Delsarte–Yudin bounds for 128 axes on ℝP⁷ with the Riesz repulsion 1/r¹²

N = 128 undirected axes in ℝ⁸ act as classical particles. Two at an angle θ have the distance r = sin θ. The energy E sums 1/r¹² over all 8128 pairs, and E₀ is its minimum.

Bounds are rounded outwards (lower ones down, upper ones up). Gaps come from the printed bounds, and shares of the gap are rounded so that they add up.

With t = cos²θ, a pair has f(t) = 1/(1 − t)⁶. The zonal polynomials of ℝP⁷ are P₁ = (8t − 1)/7, P₂ = (40t² − 20t + 1)/21, P₃ = (896t³ − 840t² + 180t − 5)/231, P₄ = (3840t⁴ − 5376t³ + 2240t² − 280t + 5)/429, … By the addition theorem, each structure factor S_k = 1 + (1/64) Σ_pairs P_k(t) is a sum of squares. For h = Σ c_k P_k,
E = 8192 c₀ − 64 h(1) + Σ_pairs (f − h) + 64 Σ_(k≥1) c_k S_k,
so E₀ ≥ 8192 c₀ − 64 h(1) if h ≤ f and c₁, c₂, … ≥ 0.

Where should h touch f? The uniform moments are ⟨t^j⟩ = 1/8, 3/80, 1/64, 1/128, … If S₁ to S_m vanished, a particle's 127 partners would have Σ t^j = 128⟨t^j⟩ − 1 = 15, 19/5, 1, 0, … up to j = m. Rule m, the Gauss or Radau quadrature for these sums, puts w partners at each root t of a polynomial. As f's derivatives are nonnegative, its Hermite interpolant there is an h ≤ f. Each has c_k ≥ 0, and proves E₀ ≥ 64 Σ w f. The last column is the rule's own 1 + Σ w P_(m+1)(t), which no real configuration can make negative. All entries are calculated from the unrounded t and w.
m | polynomial | t (w) | f(t) | lower bound | S_(m+1)
1 | 127t − 15 | 0.118 (127) | 2.126 | 17278 | −3.9
2 | t(75t − 19) | 0 (67.79), 0.253 (59.21) | 1.000, 5.771 | 26206 | −0.14
3 | 460t² − 125t + 1 | 0.008 (72.34), 0.263 (54.66) | 1.051, 6.265 | 26783 | 2.4
At m = 4, the rule has a root outside (0, 1). Rule 3 has S₅ = 0.29, S₆ = 1.0, S₇ = 1.2, S₈ = 0.83, S₉ = 1.0, and nothing negative up to k = 16, so by duality those degrees add nothing.

For an explicit h of degree 3, round the nodes to 0.01, 0.01, 0.26, 0.26 (doubled where h is tangent). Calculated unrounded and shown to 5 decimals, f's divided differences are
order 0: 1.06216, 1.06216, 6.08989, 6.08989
order 1: 6.43732, 20.11094, 49.37751
order 2: 54.69451, 117.06628
order 3: 249.48707
h = 1.06216 + 6.43732(t − 0.01) + 54.69451(t − 0.01)² + 249.48707(t − 0.01)²(t − 0.26)
= 0.99677 + 6.66571t − 15.16187t² + 249.48707t³
= 5.15965 + 57.67271 P₁ + 114.83444 P₂ + 64.32089 P₃.
Here f − h = (t − 0.01)²(t − 0.26)² f⁽⁴⁾(ξ)/24 ≥ 0, h(1) = 241.9877 and E₀ ≥ 26780.

The best of 517 numerical descents has, numerically, 5 kinds of site (56 + 28 + 28 + 8 + 8), with t from 0 to 0.399. Its verified energy gives 26783 ≤ E₀ ≤ 27740. Relative to the upper bound, the gap is 38% at degree 1, 5.5% at 2 and 3.4% at 3.

Of the remaining gap of 957, Σ (f − h) supplies 66.1% (all shares are uncertified, and from unrounded values). Here the trial's pairs are assigned to the relaxed optimum's nearest shell in t:
r | partners, relaxed | partners, trial | share of gap
0.858 | 54.7 | 56.88 | 60.9%
0.996 | 72.3 | 70.13 | 5.2%
The S_k supply 33.9%. Forbidding P_k at degree 3 adds the last column to the relative gap. A 0 means zero within the solvers' tolerance.
k | c_k | relaxed S_k | trial S_k | share of gap | loss
1 | 58.3 | 0 | 0.0024 | 0.9% | 64%
2 | 117 | 0 | 0.015 | 11.6% | 34%
3 | 65.5 | 0 | 0.049 | 21.4% | 2.1%

No slack term can exceed the gap, so a ground state has every r ≥ 0.55 (by interval bounds on the last f − h; the trial's least is 0.775) and S₁ ≤ 957/(64c₁) ≤ 0.26.